Young-diagram inequalities for an SU(3) strip with four sites, three squares and one pendant site per cell

For each n ∈ ℤ, the sites aₙ, bₙ, cₙ and dₙ have three states (colours), P swaps two sites, and

H = Σₙ [4 [P(aₙ, bₙ) + P(cₙ, dₙ) + P(cₙ, cₙ₊₁) + P(dₙ, dₙ₊₁)] + 3 [P(aₙ, cₙ) + P(dₙ, aₙ₊₁)]].

Bound the ground-state energy per cell, e, in exact rationals.

Bounds and percentage ranges are rounded outwards (lower ends down, upper ends up), but values after ≈ are rounded to the nearest. The gap and percentages come from the printed bounds.

Averaged over n, let x = ⟨P(aₙ, bₙ)⟩, y = ⟨P(aₙ, cₙ) + P(dₙ, aₙ₊₁)⟩/2, z = ⟨P(cₙ, dₙ)⟩ and u = ⟨P(cₙ, cₙ₊₁) + P(dₙ, dₙ₊₁)⟩/2, so that e = 4x + 6y + 4z + 8u. A block here is two groups of sites, with one coupling inside each and one between them. The sum P(A) of all swaps in a group equals Σ(column − row) over the boxes of its Young diagram, which has at most three rows and is written by row lengths. The swaps across are P(A; B) = P(A ∪ B) − P(A) − P(B), and α⊗β → γ gives the diagrams of A, B and A ∪ B. A block's lowest level, averaged over its images under the lattice's symmetries, is a linear inequality on the means, and a linear program combines these.

Single bonds give x ≥ −1, y ≥ −1, z ≥ −1 and u ≥ −1, so e ≥ −4 − 6 − 4 − 8 = −22. Such blocks of three gain nothing in x, y, z and u alone.

Blocks of four sites:
- P(c₁, a₂; d₁, c₂) is least for [11]⊗[2] → [211], at −2 + 1 − 1 = −2, tied with [2]⊗[11] → [211] and [2]⊗[2] → [22], so 2y + z + u ≥ −2 (the last optimum had −4).
- P(c₁, a₂, c₃; c₂) is least for [21]⊗[1] → [211], at −2 − 0 = −2, so y + 2u ≥ −2 (was −3).
- P(c₁, d₂; d₁, c₂) is least for [11]⊗[2] → [211], at −2 + 1 − 1 = −2, tied with [2]⊗[11] → [211] and [2]⊗[2] → [22], so z + u ≥ −1 (was −2).
Then e = 4x + 2(2y + z + u) + 2(y + 2u) + 2(z + u) ≥ −4 − 4 − 4 − 2 = −14. An optimal point is x = −1, y = −1/2, z = −1/4, u = −3/4.

Blocks of up to five sites:
- P(d₁, b₂, c₂; a₂) is least for [21]⊗[1] → [211], at −2 − 0 = −2, so x + 2y ≥ −2.
- P(c₁, a₂, d₂, c₃; c₂) is least for [22]⊗[1] → [221], at −2 − 0 = −2, tied with [31]⊗[1] → [311], so y + z + 2u ≥ −2 (was −9/4).
Then e = 3x + (x + 2y) + 4(y + z + 2u) ≥ −3 − 2 − 8 = −13. An optimal point is x = −1, y = −1/2, z = −1/2, u = −1/2. Such blocks of six gain nothing in x, y, z and u alone.

Bring in the uncoupled p = ⟨P(bₙ, cₙ) + P(dₙ, bₙ₊₁)⟩/2, q = ⟨P(aₙ, dₙ) + P(cₙ, aₙ₊₁)⟩/2 and r = ⟨P(dₙ, cₙ₊₁)⟩, which must cancel in the end:
- P(c₁, b₂, d₂; d₁, a₂, c₂) + 2P(d₁, a₂, c₂) is least for [111]⊗[111] → [222], at (−3 + 3 + 3) + 2×(−3) = −3, tied with four others, so x + 4y + 2z + 2u + 2p + 2q + 2r ≥ −3.
- 3P(d₁, b₂, c₂; a₂) − P(d₁, b₂, c₂) is least for [21]⊗[1] → [211], at 3(−2 − 0) − 0 = −6, tied with [3]⊗[1] → [31], so 3x + 6y − 2p − r ≥ −6.
- P(c₁, a₂, b₂, d₂, c₃; c₂) is least for [32]⊗[1] → [321], at 0 − 2 = −2, tied with [41]⊗[1] → [411], so y + z + 2u + p ≥ −2.
- 2P(c₁, a₂, d₂; d₁, c₂) + P(d₁, c₂) is least for [21]⊗[2] → [221], at 2(−2 − 0 − 1) + 1 = −5, tied with [3]⊗[11] → [311], so 4y + 4z + 4u + r ≥ −5.
- 2P(c₁, a₂; c₂) − P(c₁, a₂) is least for [11]⊗[1] → [111], at 2(−3 + 1) − (−1) = −3, tied with [2]⊗[1] → [21], so 2y + 2u − q ≥ −3.
Then e = (67/21)x + (2/21)(x + 4y + 2z + 2u + 2p + 2q + 2r) + (5/21)(3x + 6y − 2p − r) + (10/3)(y + z + 2u) + (2/7)(y + z + 2u + p) + (1/21)(4y + 4z + 4u + r) + (4/21)(2y + 2u − q) ≥ −67/21 − 2/7 − 10/7 − 20/3 − 4/7 − 5/21 − 4/7 = −272/21 ≈ −12.9524. An optimal point is x = −1, y = −10/21, z = −2/21, u = −5/7, p = 0, q = 13/21, r = 1/7.

All two-group blocks of up to six among nine consecutive sites (ordered a₁, b₁, c₁, d₁, a₂, …), with 21 unknowns, give e ≥ −1097/85 ≈ −12.9059 from 13 inequalities, a separate certificate that is not printed. The uncoupled p, q and r were picked with hindsight, by trying subsets of the means in this program's certificate.

From above, take products of antisymmetrized blocks. A swap is −1 inside one, and between blocks its mean is the chance of equal colours. Periods of 1, 2 and 3 cells were searched.
- Single sites, repeated every two cells: give colour 1 to a₁, d₁, b₂, c₂ and colour 2 to b₁, c₁, a₂, d₂. Then x = 0, y = 0, z = 0 and u = 0, so e ≤ 0.
- Pairs, repeated every three cells: antisymmetrize a₁b₁ in colours {1, 2}, a₂b₂ in colours {2, 3}, c₂c₃ in colours {1, 2}, d₂d₃ in colours {2, 3} and a₃b₃ in colours {1, 3}; give colour 1 to d₁ and colour 3 to c₁. Then x = −1, y = (2×0 + 4×1/4)/6 = 1/6, z = (0 + 2×1/4)/3 = 1/6 and u = (4×0 − 2×1)/6 = −1/3, so e ≤ −5.
- Up to three sites, repeated every three cells: antisymmetrize a₁b₁c₁ in a singlet, d₁a₂b₂ in a singlet, c₂c₃d₃ in a singlet and d₂a₃b₃ in a singlet. Then x = −1, y = (−3×1 + 3×1/3)/6 = −1/3, z = (2×1/3 − 1)/3 = −1/9 and u = (5×1/3 − 1)/6 = 1/9, so e ≤ −50/9 ≈ −5.5556.

Numerically, weighted clusters of 9 sites certify e ≥ −12.080 (0.4 s for the best cluster tried), and a matrix-product state of bond dimension 32 certifies e ≤ −9.787 (3 s). The gap between the rational bounds −1097/85 (from all two-group blocks) and −50/9 is 7.35, about 43% of the best upper bound's depth below the infinite-temperature energy of 22/3. By the numerical bounds, the rational lower bound's own error is 11 to 43% of that gap.

The matrix-product state has x = −0.967, y = −0.353, z = −0.264, u = −0.344, p = −0.201, q = 0.436 and r = 0.873 (uncertified).

With coupling J on the x, z and u bonds, e = Jx + 6y + Jz + 2Ju. Leaving out the uncoupled pairs, the inequalities above give:

J | optimal x, y, z, u | e ≥
0 to 4/3 | 0, −1, 1/2, −1/2 | −6 − (1/2)J
4/3 to 2 | −2/3, −2/3, 0, −2/3 | −4 − 2J
2 to 6 | −1, −1/2, −1/2, −1/2 | −3 − (5/2)J
6 to 12 | −1, 0, 0, −1 | −3J